XY network of seven spins with a mode that stretches two bonds

With Pauli matrices X, Y, Z, and no cut-off on the quanta, whose energy is the unit,
H = h + a†a + gV(a + a†), g = 0.5,
h = −0.5(X₁X₂ + Y₁Y₂ + X₂X₃ + Y₂Y₃ + X₃X₄ + Y₃Y₄ + X₃X₅ + Y₃Y₅ + X₃X₆ + Y₃Y₆ + X₃X₇ + Y₃Y₇ + X₄X₅ + Y₄Y₅ + X₄X₆ + Y₄Y₆),
V = X₂X₃ + Y₂Y₃ + X₄X₆ + Y₄Y₆.
Enclose the lowest energy E.

Bounds are rounded outwards (lower ones down, upper ones up). Gaps come from the printed numbers.

h has the lowest level −4.946. With |A|² = A†A, dropping |a + gV|² leaves h − 0.25V² ≥ −7.436, where
V² = 4 − 2(Z₂Z₃ + Z₄Z₆) + 2(X₂X₃X₄X₆ + X₂X₃Y₄Y₆ + Y₂Y₃X₄X₆ + Y₂Y₃Y₄Y₆).
The bound ignores the commutators
C = [h, V] = −i(X₁Z₂Y₃ − Y₁Z₂X₃ − X₂Z₃Y₄ + Y₂Z₃X₄ − X₂Z₃Y₅ + Y₂Z₃X₅ − X₂Z₃Y₆ + Y₂Z₃X₆ − X₂Z₃Y₇ + Y₂Z₃X₇ + X₃Y₄Z₆ + X₃Z₄Y₆ − Y₃X₄Z₆ − Y₃Z₄X₆ + Z₄X₅Y₆ − Z₄Y₅X₆),
D = [V, C] = 2(X₁X₂ + Y₁Y₂ + X₃X₅ + Y₃Y₅ + X₃X₇ + Y₃Y₇ + X₄X₅ + Y₄Y₅) + 4(X₃X₄ + Y₃Y₄ + X₃X₆ + Y₃Y₆) − 4(X₂Z₃X₄Z₆ + X₂Z₃Z₄X₆ + Y₂Z₃Y₄Z₆ + Y₂Z₃Z₄Y₆),
C†C = 16 − 2(Z₁Z₃ + Z₂Z₄ + Z₂Z₅ + Z₂Z₆ + Z₂Z₇ + Z₃Z₄ − X₃X₅ − Y₃Y₅ + Z₃Z₆ − X₄X₅ − Y₄Y₅ − X₄X₇ − Y₄Y₇ − X₅X₆ − Y₅Y₆ + Z₅Z₆ − X₅X₇ − Y₅Y₇ − X₆X₇ − Y₆Y₇) + 4(X₄X₆ + Y₄Y₆) + 2(X₁X₂X₃X₄ + X₁Y₂X₃Y₄ + Y₁X₂Y₃X₄ + Y₁Y₂Y₃Y₄ + X₁X₂X₃X₅ + X₁Y₂X₃Y₅ + Y₁X₂Y₃X₅ + Y₁Y₂Y₃Y₅ + X₁X₂X₃X₆ + X₁Y₂X₃Y₆ + Y₁X₂Y₃X₆ + Y₁Y₂Y₃Y₆ + X₁X₂X₃X₇ + X₁Y₂X₃Y₇ + Y₁X₂Y₃X₇ + Y₁Y₂Y₃Y₇ − X₁Z₂X₄Z₆ − X₁Z₂Z₄X₆ − Y₁Z₂Y₄Z₆ − Y₁Z₂Z₄Y₆ − X₂Z₃Z₄X₅ − Y₂Z₃Z₄Y₅ + X₂Y₃X₄Y₆ + X₂Y₃Y₄X₆ + X₂Z₃Z₄X₆ + Y₂X₃X₄Y₆ + Y₂X₃Y₄X₆ + Y₂Z₃Z₄Y₆ + X₃X₄X₅X₆ + X₃X₄Y₅Y₆ + Y₃Y₄X₅X₆ + Y₃Y₄Y₅Y₆) + 4(X₂X₃X₄X₆ − X₂X₃Z₄Z₆ + Y₂Y₃Y₄Y₆ − Y₂Y₃Z₄Z₆) + 2(X₁Z₂Y₃Z₄X₅Y₆ − X₁Z₂Y₃Z₄Y₅X₆ − Y₁Z₂X₃Z₄X₅Y₆ + Y₁Z₂X₃Z₄Y₅X₆ − X₂Z₃Z₄X₅Y₆Y₇ + X₂Z₃Z₄Y₅X₆Y₇ + Y₂Z₃Z₄X₅Y₆X₇ − Y₂Z₃Z₄Y₅X₆X₇).

Eigenstates have ⟨[H, Va]⟩ = ⟨(C − V)a − gV²⟩ = 0. Adding cg times this and its adjoint turns the square into |a + g(1 − c)V − gcC|², and leaves h − g²[(1 + c²)V² − c(1 − c)D + c²C†C]. Its lowest level, a lower bound on E for any c, is at least −7.330 at c = 0.03, −7.283 at 0.05, −7.247 at 0.1, −7.328 at 0.15 and −7.525 at 0.2 (near the best of eleven values tried, 60 ms in all). For c = 0.1 the operator is
h − 0.2525V² + 0.0225D − 0.0025C†C.

The adiabatic bound works with the coordinate q = (a + a†)/2 instead. The zero-point energy of an oscillator of frequency κ gives a†a ≥ (1 − κ²)q² − (1 − κ)/2, and what is left can be minimized at each q. The lowest level of h + qV is concave in q, so it lies above its chords, and its slope is at most 4 in size. At q = −2.4, −2, …, 2.4 it is at least −12.534, −11.078, −9.666, −8.316, −7.053, −5.913, −4.946, −4.25, −3.985, −4.534, −5.741, −7.092, −8.516. With κ = 0.1 the worst piece is −4.018 + 3.53q + 0.99q² − 0.45, at q ≈ −1.783, so E ≥ −7.615. A finer and wider grid gives −7.608 at κ = 0.1, and a coherent state at q = −1.8 gives E ≤ −7.124.

Ritz gives −5.783 with 1 quantum, −6.294 with 2, −6.844 with 4, −7.144 with 8 and −7.1654452 with 16. From below, E ≥ x if every 128×128 pivot Fₙ = h + n − x − (n + 1)g²VFₙ₊₁⁻¹V is positive, where a completed square shows Fₙ ≥ n/2 for large n. With that and Ritz at 32 quanta, E is in [−7.1654466, −7.1654465] (0.7 s). Relative to the shift from h's level (≈ 2.22) the gaps are 12% (square), 3.7% (commutator) and 20% (adiabatic).

uncertified means | h | V² | D | C†C
lowest level at c = 0 | −4.34 | 12.37 | 17.06 | 53.55
at c = 0.1 | −4.15 | 13.00 | 14.41 | 53.90
Ritz state, with ⟨a†a⟩ ≈ 3.0 | −4.06 | 13.18 | 13.96 | 54.21

As g varies, with the lower bounds on the left:
g | square | commutator (c) | adiabatic (κ) | E | coherent state
0.125 | −5.061 | −5.040 (0.15) | −5.251 (0.7) | [−5.030, −5.029] | −5.020
0.25 | −5.439 | −5.361 (0.1) | −5.676 (0.4) | [−5.323, −5.322] | −5.293
0.375 | −6.184 | −6.032 (0.1) | −6.377 (0.15) | [−5.966, −5.965] | −5.920
0.5 | −7.436 | −7.247 (0.1) | −7.608 (0.1) | [−7.166, −7.165] | −7.124
0.75 | −11.766 | −11.614 (0.05) | −12.040 (0.05) | [−11.557, −11.556] | −11.541
1 | −18.449 | −18.350 (0.03) | −18.810 (0) | [−18.315, −18.314] | −18.308